When do the charges 2 and −3 bind the state (0,0,2)?

An electron in ℝ³ has H = −½Δ − 2/r_A + 3/r_B in atomic units, with A and B fixed R apart. In ξ = (r_A+r_B)/R and η = (r_B−r_A)/R, that state has axial angular momentum m = 2, no node in ξ and no node in η. We enclose the critical distance R* beyond which its energy E is negative.

Bounds are rounded outwards (lower ones down, upper ones up). Gaps and percentages come from the printed bounds, and the last table's shares are rounded down.

Far apart it is A's n = 3 parabolic state with n₁ = 0 and n₂ = 0, and E ≈ −2/9 + 3/R, whose first two terms cancel at R = 13.5. By scaling, a level once bound stays so as R grows. At zero energy, 2r_Ar_B·H splits into X = −∂(ξ²−1)∂ + 4/(ξ²−1) + Rξ and Y = −∂(1−η²)∂ + 4/(1−η²) − 5Rη. The state is bound exactly when X's lowest eigenvalue α and Y's lowest β have α + β < 0.
Put κ² = 2R and x = κ(ξ−1). Expand in Laguerre functions, f = x e^(−x/2) Σ cₖLₖ⁽²⁾(x), whose squared norms go as the binomials C(k+2,2). X is the diagonal κ(2k+3) + κ²/2 + ¼, plus D†D with D = x d/dx + ½, minus 2κ/(x+2κ). D†D is a sum of squares, Σ ¼C(k+2,2)[k·cₖ₋₁ − (k+3)cₖ₊₁]². The last term is −1 plus more squares, since f²x/(x+2κ) is the minimum of (f−d)² + xd²/(2κ) over a second series d with coefficients dₖ. On series Σ (2l+1)uₗPₗ⁽²⁾(η) of associated Legendre functions, Y has the form Σ C(l+2,4)[(2l+1)(l²+l−5R)uₗ² + 5R(l+3)(uₗ−uₗ₊₁)²]. Dropping squares lowers every eigenvalue, setting coefficients to zero raises it, and the negative pivots of Gaussian elimination count a form's negative eigenvalues. Forms are shown rounded, but their pivots come from the exact ones.

Take κ = 4.8, so R = 11.52, and drop the squares that reach k ≥ 3 or l ≥ 10. X − 25.5 leaves a tail ≥ 28.4 and
−0.33c₀² + 27.81c₁² + 113.2c₂² + 0.25(3c₁)² + 0.75(c₀ − 4c₂)² + (c₀ − d₀)² + 3(c₁ − d₁)² + 6(c₂ − d₂)² + 0.3125(d₀ − d₁)² + 1.25(d₁ − d₂)²,
with the pivots 1.31 (d₀), 0.658 (c₀), 4.40 (d₁), 31.0 (c₁), 6.87 (d₂), 111 (c₂), so α ≥ 25.5. Y + 25.5 leaves a tail ≥ 77.9 and this matrix:
l | diagonal | to l+1 | pivot
2 | 157.5 | −288 | 158
3 | 1313 | −1728 | 786
4 | 6143 | −6048 | 2343
5 | 21368 | −16128 | 5755
6 | 61425 | −36288 | 16229
7 | 154035 | −72576 | 72895
8 | 348075 | −133056 | 275817
9 | 496089 | – | 431902
With no negative pivot, β ≥ −25.5, so R* ≥ 11.52.

Take κ = 5, so R = 12.5, and zero the coefficients with k ≥ 3 or l ≥ 10. X − 28 leaves the form
−1.25c₀² + 26.25c₁² + 112.5c₂² + 0.25(3c₁)² + 0.75(c₀ − 4c₂)² + 1.5(2c₁)² + 2.5(3c₂)² + (c₀ − d₀)² + 3(c₁ − d₁)² + 6(c₂ − d₂)² + 0.3(d₀ − d₁)² + 1.2(d₁ − d₂)² + 3d₂²,
with the pivots 1.30 (d₀), −0.269 (c₀), 4.63 (d₁), 35.6 (c₁), 9.87 (d₂), 182 (c₂), so α < 28. Y + 28 leaves this matrix:
l | diagonal | to l+1 | pivot
2 | 170 | −312.5 | 170
3 | 1400 | −1875 | 826
4 | 6480 | −6563 | 2221
5 | 22330 | −17500 | 2944
6 | 63700 | −39375 | −40337
7 | 158760 | −78750 | 197196
8 | 357000 | −144375 | 325551
9 | 739860 | – | 675833
With one negative pivot, β < −28, so R* < 12.5.

With R tuned, longer cuts close in on R*:
Laguerre terms | Legendre terms | R* ≥ | R* < | gap/R* | time
2 | 2 | 5.0 | 40.6 | 299% | 10 ms
2 | 4 | 9.0 | 12.8 | 32% | 10 ms
2 | 6 | 11.46 | 11.98 | 4.4% | 10 ms
3 | 8 | 11.9179 | 11.9254 | 0.063% | 20 ms
4 | 8 | 11.9188 | 11.9253 | 0.055% | 30 ms
6 | 8 | 11.92375 | 11.92466 | 0.0076% | 40 ms
6 | 10 | 11.92444 | 11.92457 | 0.0011% | 50 ms
9 | 10 | 11.9245459 | 11.9245474 | 1.3×10⁻⁵% | 60 ms
The estimate 13.5 was 13% too large.

Past 11.9, separation at E < 0 encloses the energy:
R | E | share of −2/9, at least | large-R series
13 | [−0.0136, −0.0135] | 6.0% | 0.00855
16 | [−0.0460, −0.0459] | 20% | −0.0347
19 | [−0.0708, −0.0707] | 31% | −0.0643
24 | [−0.101, −0.100] | 45% | −0.0972
36 | [−0.140, −0.139] | 62% | −0.139
60 | [−0.173, −0.172] | 77% | −0.172